Effective mass along ∇x from the ground state's density, in a rectangular lattice with plane group pm

In the infinite continuum, H = −∇² + (∇²√ρ)/√ρ has ground state √ρ, where

ρ = 1 − 0.2 C₁ − 0.4 C₂ + 0.6 C₃ + 0.3 C₄
C₁ = cos x
C₂ = cos y
C₃ = sin y
C₄ = cos x cos y

The coordinates are the phases of the reciprocal basis vectors, in which ∇² = ∂x² + 1.5∂y². For small k along ∇x the lowest band is φ|k|². Bound φ = m/m*, which is also a mean-field condensate's superfluid fraction at this density.

Bounds are rounded outwards (lower ones down, upper ones up). Percentages come from the printed numbers.

For periodic u, the state √ρ exp(iκ(x + u)) has energy κ²J, where J = ⟨ρ|∇(x + u)|²⟩ is a mean over the cell. The best u is exact to order κ², so φ = min J. Subdividing the cell proves 0.19 ≤ ρ ≤ 2.13, so φ ≥ 0.19. By Cauchy–Schwarz, any conserved current also gives a lower bound. A uniform one gives φ ≥ 1/⟨1/ρ⟩ ≥ 0.65, and straight streamlines (Leggett) the mean of each line's harmonic mean, φ ≥ 0.95. At fixed x, ρ averages to 1 − 0.2 cos x, so the best u(x) gives the harmonic mean of that, φ ≤ 0.980.

Any u has a residual r = ∇·ρ∇(x + u), and correcting it would lower J by exactly ⟨r (−∇·ρ∇)⁻¹ r⟩. Replacing ρ there by its extremes puts the minimum between J − R/0.19 and J − R/2.13, where R = ⟨r (−∇²)⁻¹ r⟩. These eight waves are needed, with −∇²f = tf:

wave | t | mean square
f₁ = sin x | 1 | 1/2
f₂ = sin x cos y | 2.5 | 1/4
f₃ = sin x sin y | 2.5 | 1/4
f₄ = sin 2x | 4 | 1/2
f₅ = sin 2x cos y | 5.5 | 1/4
f₆ = sin x sin 2y | 7 | 1/4
f₇ = sin x cos 2y | 7 | 1/4
f₈ = sin 2x cos 2y | 10 | 1/4

∇x·∇C₁ = −f₁, ∇x·∇C₂ = 0, ∇x·∇C₃ = 0 and ∇x·∇C₄ = −f₂. So u = 0 has r = 0.2 f₁ − 0.3 f₂ and R = 0.2²×(1/2)/1 + 0.3²×(1/4)/2.5 ≈ 0.02900, giving 0.847 ≤ φ ≤ 0.987, which gains nothing from below. Next vary u in f₁ and f₂.

−∇·(C₁∇f₁) = f₄
−∇·(C₂∇f₁) = f₂
−∇·(C₃∇f₁) = f₃
−∇·(C₄∇f₁) = f₅
−∇·(C₁∇f₂) = (7/4) f₅
−∇·(C₂∇f₂) = (1/2) f₁ + 2 f₇
−∇·(C₃∇f₂) = 2 f₆
−∇·(C₄∇f₂) = (1/2) f₄ + (5/4) f₈

With coefficients c₁ and c₂, J = 1 − 0.2 c₁ + 0.15 c₂ + 0.5 c₁² − 0.2 c₁c₂ + 0.625 c₂². Near its minimum, u = 0.18 f₁ − 0.09 f₂ has J ≈ 0.9750 and
r = 0.002 f₁ − 0.003 f₂ − 0.108 f₃ + 0.0495 f₄ − 0.0855 f₅ + 0.108 f₆ − 0.072 f₇ + 0.03375 f₈.
Then R ≈ 0.00244 (its largest parts being 48% from f₃, 17% from f₆ and 14% from f₅), so 0.962 ≤ φ ≤ 0.974. The best u has the symmetry of ∇x·∇ρ, and all such waves up to a cutoff give:

symmetrized waves in u | J ≤ | φ ≥ | φ ≤ | width/(1 − φ) | time
3 with t ≤ 2.5 | 0.9738 | 0.9657 | 0.9731 | 26% | 1 ms
8 with t ≤ 7 | 0.9722 | 0.9710 | 0.9721 | 3.9% | 1 ms
18 with t ≤ 16 | 0.97192 | 0.97168 | 0.97190 | 0.78% | 0.9 ms
40 with t ≤ 36 | 0.971858 | 0.971831 | 0.971855 | 0.085% | 1 ms
88 with t ≤ 73.5 | 0.97185012 | 0.97184919 | 0.97185004 | 0.0030% | 2 ms
194 with t ≤ 157.5 | 0.97184986 | 0.97184985 | 0.97184986 | 3.6×10⁻⁵% | 3 ms

So 1.02896552 ≤ m*/m ≤ 1.02896554. Second order in ρ − 1 gives 1 − 0.02900, which is provably too low, by about 3.0% of 1 − φ. Along ∇y, φ lies in [0.6752, 0.6753], so that direction is heavier.

Changing the modulation gives:

ρ | second order | certified φ
1 − 0.1 C₁ − 0.2 C₂ + 0.3 C₃ + 0.15 C₄ | 0.9928 | [0.9931, 0.9932]
1 + 0.1 C₁ + 0.2 C₂ − 0.3 C₃ − 0.15 C₄ | 0.9928 | [0.9917, 0.9918]
1 − 0.4 C₂ + 0.6 C₃ + 0.3 C₄ | 0.9910 | [0.9887, 0.9888]
1 − 0.2 C₁ + 0.6 C₃ + 0.3 C₄ | 0.9710 | [0.9665, 0.9666]
1 − 0.2 C₁ − 0.4 C₂ + 0.3 C₄ | 0.9710 | [0.9742, 0.9743]
1 − 0.2 C₁ − 0.4 C₂ + 0.6 C₃ | 0.9800 | [0.9766, 0.9767]